One electron on the bare nuclei of C₃H₆S (SMILES C=C(C)S)

The 10 nuclei of C₃H₆S are fixed by this idealized Z-matrix, in bohr and degrees:
C1
C2 C1 2.55
C3 C2 2.85 C1 122
S4 C2 3.3 C1 119 C3 180
H5 C1 2.05 C2 122 C3 180
H6 C1 2.05 C2 121 C3 0
H7 C3 2.05 C2 111 C1 120
H8 C3 2.05 C2 111 C1 −120
H9 C3 2.05 C2 112 C1 0
H10 S4 2.55 C2 99 C1 180
One nonrelativistic electron in ℝ³ has H = −½Δ − Σ Zᵢ/rᵢ in atomic units. We enclose the deepest levels of this ion, C₃H₆S³⁹⁺.

Bounds are rounded outwards (lower ones down, upper ones up). Percentages come from the printed numbers.

Near a nucleus Z, the other 9 attract by Φ + U₁ + U₂ + …, where the multipole Uₗ has the angular mean square (Mₗrˡ)²/(2l+1), so M₁ is the field. Its 1s level should be near e = −Z²/2 − Φ. Distances are shown rounded, but all sums use them unrounded.
S4: Φ = 6/5.05 + 6/3.3 + 6/5.30 + 1/5.36 + 1/6.98 + 2×1/5.77 + 1/7.08 + 1/2.55 ≈ 5.346, so e ≈ −133.346. The fields, 0.55 from C2, 0.23 from C1, 0.21 from C3, 0.15 from H10 and 5 more, combine to M₁ = 1.04; M₂ = 0.221 and M₃ = 0.067.

Cutting space into disjoint balls and their exterior, with Neumann conditions, lowers every level. For a nucleus alone in a ball of radius d, the slopes of hydrogen's regular s and p solutions at Zd give floors, in units of Z²: S (d = 1) has its first two levels above −0.501×256 and −0.126×256; C (d = 0.7) has no level under −0.522×36; H (d = 0.6) has no level under −2.557. In S4's ball the others attract by at most Σ Z/(distance − 1) ≈ 6/4.05 + 6/2.3 + 6/4.30 + 1/4.36 + 1/5.98 + 2×1/4.77 + 1/6.08 + 1/1.55, which rounds up to 7.2. The exterior's potential is harmonic, so it is lowest on some ball's surface. For each ball, here are that attraction, the floors under its first two levels, and the floor under the potential on its surface.
ball | others | first | second | surface
C1, C3 | 10.7 | −29.5 | – | −19.3
C2 | 14.0 | −32.8 | – | −22.6
S4 | 7.2 | −135.5 | −39.5 | −23.2
H10 (the worst H) | 13.0 | −15.6 | – | −14.7
So at most one level lies under ρ = −39.5, set by S4's second level, and the ground energy is at least −135.5, against −800 for the united atom. The balls tried give no ρ a full hartree above the 1s levels of C, so those aren't enclosed.

With that count, Temple's lower bound lies about σ²/(−39.5 − e) under the energy of a trial function with variance σ². A plain 1s has σ² ≈ M₁²/Z² + 9M₂²/2Z⁴ + 45M₃²/Z⁶. The factor 1 + Σ Uₗ(1/(lZ²) + r/((l+1)Z)), over l ≤ L, cancels those multipoles and gains about 9M₁²/4Z⁴ + 15M₂²/2Z⁶ + 525M₃²/8Z⁸.
S4: σ² ≈ 1.04²/256 + 0.221²/14564 + 0.067²/372827 ≈ 0.0042, and with every remainder bounded it is at most 0.0043, costing 0.0043/93.8 = 4.6×10⁻⁵. Polarizing gains 3.7×10⁻⁵ + 2.2×10⁻⁸ + 6.9×10⁻¹¹, and leaves σ² ≤ 3.6×10⁻⁶, 2.4×10⁻⁸, 1.1×10⁻⁸ for L = 1, 2, 3.

Temple's and Ritz's bounds take 0.1 s of interval arithmetic. The table has the level's enclosure without polarization, its widths before rounding as L grows, and the best enclosure.
level | near | L=0 | widths at L=1, 2, 3 | best | width/Φ
1 | S4 | [−133.346047, −133.346000] | 4×10⁻⁸, 2×10⁻¹⁰, 1×10⁻¹⁰ | [−133.346038175, −133.346038174] | 2×10⁻⁸%

To more digits S4's e is in [−133.3460008, −133.3460007], so level 1 lies between 3.73×10⁻⁵ and 3.75×10⁻⁵ below it. The balls' −135.5 was 1.6% too low.